Five impenetrable particles of unequal masses

Point particles of masses 1, 6, 1, 4 and 4 keep that order in a hard box of length 1. H = −Σ(1/mᵢ)∂ᵢ², and ψ vanishes at every contact, so this is a billiard in a 5-simplex. Bound its ground energy E, in units of π².

Bounds are rounded outwards (lower ones down, upper ones up). Percentages come from the printed bounds.

Equal masses m are free fermions with E = 55/m, and adding mass lowers E, so 55/6 ≤ E ≤ 55.

Let s₀, …, s₅ be the gaps. Their product φ is positive, and its local energy Hφ/φ, whose minimum is a lower bound (Barta), is 2/(s₀s₁) + 1/(3s₁s₂) + 2/(s₂s₃) + 1/(2s₃s₄) + 1/(2s₄s₅). Apply AM–GM with the weights (8, 1, 7, 2, 5)/23. The resulting monomial is least at s = (8, 9, 8, 9, 7, 5)/46, so π²E ≥ 8×23³/(5⁵·6¹·7¹⁴·8²⁶·9¹⁸·20⁵)^(1/23), or E ≥ 17.50.

Dropping the kinetic energy of every (k + 1)-th particle turns it into a wall that may stand anywhere. A block between walls costs e/length², and by Hölder the blocks together cost at least (Σ∛e)³. Unequal blocks are triangles and tetrahedra, certified by finite elements. Their e and all cube roots are rounded down.

k | frozen particles | blocks' masses and e | cost
1 | 1, 3, 5 | (6) 1/6; (4) 1/4 | (0.550 + 0.629)³ ≥ 1.638
1 | 2, 4 | (1) 1; (1) 1; (4) 1/4 | (1 + 1 + 0.629)³ ≥ 18.17
2 | 1, 4 | (6, 1) 2.475; (4) 1/4 | (1.352 + 0.629)³ ≥ 7.774
2 | 2, 5 | (1) 1; (1, 4) 2.812 | (1 + 1.411)³ ≥ 14.01
2 | 3 | (1, 6) 2.475; (4, 4) 5/4 | (1.352 + 1.077)³ ≥ 14.33
3 | 1, 5 | (6, 1, 4) 5.466 | (1.761)³ ≥ 5.461
3 | 2 | (1) 1; (1, 4, 4) 6.327 | (1 + 1.849)³ ≥ 23.12
3 | 3 | (1, 6) 2.475; (4, 4) 5/4 | (1.352 + 1.077)³ ≥ 14.33
3 | 4 | (1, 6, 1) 9.806; (4) 1/4 | (2.140 + 0.629)³ ≥ 21.23

Each particle moves in k of its k + 1 rows, so E ≥ 1.638 + 18.17 ≥ 19.80, E ≥ (7.774 + 14.01 + 14.33)/2 ≥ 18.05 and E ≥ (5.461 + 23.12 + 14.33 + 21.23)/3 ≥ 21.38. From above, try Πsᵃ, with a power a for each gap.

gap | adjacent Σ1/m | a | Σ(1/m)/(2a − 1) | mean s
s₀ | 1 | 3/2 | 1/2 | 4/22.5 = 0.178
s₁ | 1 + 1/6 = 7/6 | 3/2 | 7/12 | 4/22.5 = 0.178
s₂ | 1/6 + 1 = 7/6 | 3/2 | 7/12 | 4/22.5 = 0.178
s₃ | 1 + 1/4 = 5/4 | 3/2 | 5/8 | 4/22.5 = 0.178
s₄ | 1/4 + 1/4 = 1/2 | 5/4 | 1/3 | 3.5/22.5 = 0.156
s₅ | 1/4 | 1 | 1/4 | 3/22.5 = 0.133

With Σ(2a + 1) = 22.5 and the fourth column's sum, Dirichlet's integral gives π²E ≤ 21.5×20.5×(23/8)/4. A polynomial factor improves on it:

degree | terms | E ≤ | excess over 23.12 | time
0 | 1 | 32.10 | 39% | 6 ms
1 | 6 | 31.30 | 35% | 5 ms
2 | 21 | 28.66 | 24% | 6 ms
3 | 56 | 27.96 | 21% | 9 ms

So 23.12 ≤ E ≤ 27.96, where the lower bound is the cost of freezing particle 2, since each row is a bound by itself. The last trial state has the mean gaps (0.175, 0.185, 0.188, 0.192, 0.144, 0.116).